Free energy of the spin-½ Heisenberg ferromagnet on the square lattice at T = 4

The infinite square lattice has a site at each integer (x,y). Bonds join sites that differ by (1,0) or (0,1). Each site has Pauli matrices σ = (X, Y, Z), and H is the sum of −σᵢ·σⱼ over bonds. Bound f = −T ln tr e^(−H/T) per site.

Bounds are rounded outwards (lower ones down, upper ones up). Gaps and their scale Δ come from the printed numbers, and Δ is rounded up.

Cover the lattice with copies of a tile of N sites. The product of their Gibbs states gives Nf ≤ −T ln tr e^(−H_tile/T) + ⟨cut bonds⟩ (Gibbs–Bogoliubov). For a lower bound, put bonds related by H's symmetries in one class, and divide each coupling in the tile by the share of its class that the tiles keep. H is then the mean of that tiling's symmetric images, and as f is concave in H, Nf is at least the scaled tile's free energy.

The tile 1 = (0,0), 2 = (0,1), repeated by (1,0) and (0,2), has these levels.
total spin 0: 3
total spin 1: −1
The trace is 3e^(1/4) + e^(−3/4) ≈ 4.3244, and the cut bonds average zero, so f ≤ −2.9285. Scaling 1–2 by 4 makes the trace 3e^(1) + e^(−3) ≈ 8.2046, so f ≥ −4.2094.

The tile 1 = (0,−1), 2 = (0,0), 3 = (0,1), repeated by (1,0) and (0,3), has these levels.
total spin 1/2: 0, 4
total spin 3/2: −2
The trace is 4e^(1/2) + 2 + 2e^(−1) ≈ 9.331, so f ≤ −2.9777. Scaling 1–2, 2–3 by 3 makes the trace 4e^(3/2) + 2 + 2e^(−3) ≈ 20.026, so f ≥ −3.9961.

The tile 1 = (0,−1), 2 = (1,−1), 3 = (0,0), 4 = (1,0), repeated by (2,0) and (0,2), has these levels.
total spin 0: 0, 8
total spin 1: 0 (×2), 4
total spin 2: −4
The trace is 5e^(1) + 7 + 3e^(−1) + e^(−2) ≈ 21.8304, so f ≤ −3.0833. Scaling 1–2, 1–3, 2–4, 3–4 by 2 makes the trace 5e^(2) + 7 + 3e^(−2) + e^(−4) ≈ 44.37, so f ≥ −3.7926.

The tile 1 = (−1,−1), 2 = (0,−1), 3 = (−1,0), 4 = (0,0), 5 = (−1,1), 6 = (0,1), repeated by (2,0) and (0,3), has these levels.
total spin 0: the characteristic polynomial has the factor E³ − 15E² + 27E + 51, and the levels are −1.128, 1, 3.611, 5, 12.518
total spin 1: the characteristic polynomial has the factor E⁴ − 10E³ − 8E² + 138E + 7, and the levels are −3.486, 2 − √17, −1, −0.051, 3, 4.296, 5, 2 + √17, 9.241
total spin 2: −5, −3, −1 (×2), 3
total spin 3: −7
With them unrounded, the trace is 7e^(7/4) + 5e^(5/4) + 3e^(0.87) + 5e^(3/4) + 3e^(0.53) + … ≈ 109.77, so f ≤ −3.1322. Scaling 1–2, 1–3, 2–4, 3–4, 3–5, 4–6, 5–6 by 12/7 makes the trace 7e^(3) + 5e^(15/7) + 3e^(1.49) + 5e^(9/7) + 3e^(0.91) + … ≈ 251.064, so f ≥ −3.6839.

These are the bounds from the most compact tiles found, with times that leave out that search.
N | bonds kept | f ≥ | f ≤ | time
2 | 1 of 4 | −4.2094 | −2.9285 | 0.01 s
3 | 2 of 6 | −3.9961 | −2.9777 | <0.01 s
4 | 4 of 8 | −3.7926 | −3.0833 | 0.01 s
6 | 7 of 12 | −3.6839 | −3.1322 | 0.02 s
8 | 10 of 16 | −3.6389 | −3.1568 | 0.04 s
9 | 12 of 18 | −3.5983 | −3.1812 | 0.08 s
11 | 15 of 22 | −3.5825 | −3.1894 | 0.7 s
12 | 17 of 24 | −3.5619 | −3.2057 | 3 s

Now order the sites by y, then x. Give each a shield, a few earlier sites, and let h be its bonds to earlier sites. By strong subadditivity, f is at least the mean over sites of ⟨h⟩ − T[S(site and shield) − S(shield)]. Each term alone is at least −T ln λmax(R), where R is e^(−h/T) traced over the site.
(0,0) has the earlier neighbours (−1,0), (0,−1), and R has eigenvalues 2.000, 2.444 (×3). Its shield then grows by (1,−1), (2,−1), (3,−1), (−2,0).
So −4 ln(2.444) gives f ≥ −3.58. The Markov entropy decomposition instead minimizes that mean over density matrices that agree wherever their images under H's symmetries overlap, with shields grown to k sites. Its gap to the best tiling's f ≤ −3.2057 is given relative to Δ = 0.627, the most that the best lower bound lets f lie below −T ln 2.
k | unknown averages | f ≥ | gap/Δ | time
2 | 2 | −3.5739 | 59% | 0.08 s
3 | 7 | −3.4274 | 35% | 0.08 s
4 | 25 | −3.4088 | 32% | 0.2 s
5 | 94 | −3.4077 | 32% | 0.7 s
6 | 297 | −3.3986 | 31% | 4 s

These are some uncertified averages in the density matrices that attain those bounds, with a dash where none of them holds the sites.
average | k = 2 | k = 3 | k = 6
⟨XX⟩ on (0,0), (1,0) | 0.233 | 0.204 | 0.189
⟨ZZ⟩ on (0,0), (1,−1) | 0.333 | 0.151 | 0.089
⟨ZZ⟩ on (−1,0), (1,−1) | – | 0.265 | 0.035

For comparison, the high-temperature series −T ln 2 − 3T⁻¹ + 2T⁻² + (7/2)T⁻³ is no bound. It is set beside the bounds on f here.
T | k = 5 ≥ | tiles ≤ | series
16 | −11.271 | −11.217 | −11.269
8 | −5.891 | −5.786 | −5.882
4 | −3.408 | −3.205 | −3.343
2 | −2.452 | −2.086 | −1.949
1 | −2.173 | −1.671 | 1.807